Spectral gap of a quantum graph with twelve vertices and 20 wires

The wires are AB, AD, AH, BC, BH, CE, CF, DG, DI, EF, EG, FK, FL, GH, GI, HL, IJ, JK, JL, KL of length 1. The Hamiltonian is −d²/dx², with ψ continuous and outgoing slopes that add up to zero at each vertex, so λ₁ = 0. Bound the gap λ₂. How far does it rise when two vertices are merged?

Bounds are rounded outwards (lower ones down, upper ones up). Percentages and ratios come from the printed bounds.

No single cut disconnects the graph, so rearrangement compares it with a ring of the same length 20: λ₂ ≥ π²/100 ≥ 0.0986.

From above, take ψ linear on each wire, with A = −11, B = −7, C = 2, D = −10, E = 2, F = 9, G = −6, H = −6, I = −4, J = 8, K = 12, L = 8.

wire | ℓ | ∫ψ′² | ∫ψ | ∫ψ²
AB | 1 | 16 | −9 | 247/3
AD | 1 | 1 | −21/2 | 331/3
AH | 1 | 25 | −17/2 | 223/3
BC | 1 | 81 | −5/2 | 13
BH | 1 | 1 | −13/2 | 127/3
CE | 1 | 0 | 2 | 4
CF | 1 | 49 | 11/2 | 103/3
DG | 1 | 16 | −8 | 196/3
DI | 1 | 36 | −7 | 52
EF | 1 | 49 | 11/2 | 103/3
EG | 1 | 64 | −2 | 28/3
FK | 1 | 9 | 21/2 | 111
FL | 1 | 1 | 17/2 | 217/3
GH | 1 | 0 | −6 | 36
GI | 1 | 4 | −5 | 76/3
HL | 1 | 196 | 1 | 52/3
IJ | 1 | 144 | 2 | 16
JK | 1 | 16 | 10 | 304/3
JL | 1 | 0 | 8 | 64
KL | 1 | 16 | 10 | 304/3
all | 20 | 724 | −2 | 3199/3

With its mean removed, λ₂ ≤ 724/(3199/3 − (−2)²/20) = 2715/3998 ≤ 0.6791.

On all such functions, ∫ψ′² − 0.66∫ψ² has the diagonal (2.34, 2.34, 2.34, 2.34, 2.34, 3.12, 3.12, 3.12, 2.34, 2.34, 2.34, 3.12) and the off-diagonals −1.11 for ℓ = 1. Of its pivots 2.34, 1.81, 1.66, 1.60, 1.57, 0.094, −28.0, 7.13, 1.76, 1.64, 1.29, 0.255, one is negative, so these functions' gap exceeds 0.66. The rest of a general ψ vanishes at the vertices, adds its energy without a cross term, and costs at least π². By Cauchy–Schwarz, 1/λ₂ ≤ 1/0.66 + 1/π², so λ₂ ≥ 0.6186. Dividing the wires into equal elements, the same two arguments give:

length | nodes | lower | upper | width/upper | time
1 | 12 | 0.634 | 0.678 | 6.5% | 1 ms
1/2 | 32 | 0.640 | 0.652 | 1.8% | 2 ms
1/4 | 72 | 0.6421 | 0.6448 | 0.42% | 4 ms
1/8 | 152 | 0.64246 | 0.64313 | 0.10% | 10 ms

On a wire of length ℓ, a solution of energy k² is fixed by its end values, which allows an exact count. The number of levels below k² is Σ⌊kℓ/π⌋ plus the number of negative Gaussian pivots of the vertex matrix with diagonal Σ cot kℓ and off-diagonals −1/sin kℓ.

Here every kℓ is below π, so only the pivots count.

k | pivots, A to L | count
0.80161 | 2.90, 2.24, 2.04, 1.95, 1.91, −0.089, 55.6, 7.83, 2.09, 1.98, 1.54, 0.00016 | 1
0.80162 | 2.90, 2.24, 2.04, 1.95, 1.91, −0.089, 55.5, 7.83, 2.09, 1.98, 1.54, −0.00018 | 2

The count alone gives 0.642578 ≤ λ₂ ≤ 0.642595, and its lower bound is 6.5 times the first one.

Merging is one constraint, so the new gap lies between λ₂ and λ₃. The same count gives λ₃ ≤ 0.8477, and is repeated for eight of the 66 pairs, starting where the trial ψ differs most.

merged | trial ψ at its vertices | new λ₂ ≥ | new λ₂ ≤ | change of midpoint
A with K | −11, 12 | 0.82720 | 0.82721 | +29%
G with K | −6, 12 | 0.84728 | 0.84729 | +32%
G with L | −6, 8 | 0.82977 | 0.82978 | +29%
I with L | −4, 8 | 0.73144 | 0.73145 | +14%
A with I | −11, −4 | 0.66194 | 0.66195 | +3.0%
E with L | 2, 8 | 0.66175 | 0.66176 | +3.0%
B with I | −7, −4 | 0.64472 | 0.64473 | +0.33%
C with E | 2, 2 | 0.64261 | 0.64262 | +0.004%

Among these, the largest rise is 32%, for G with K.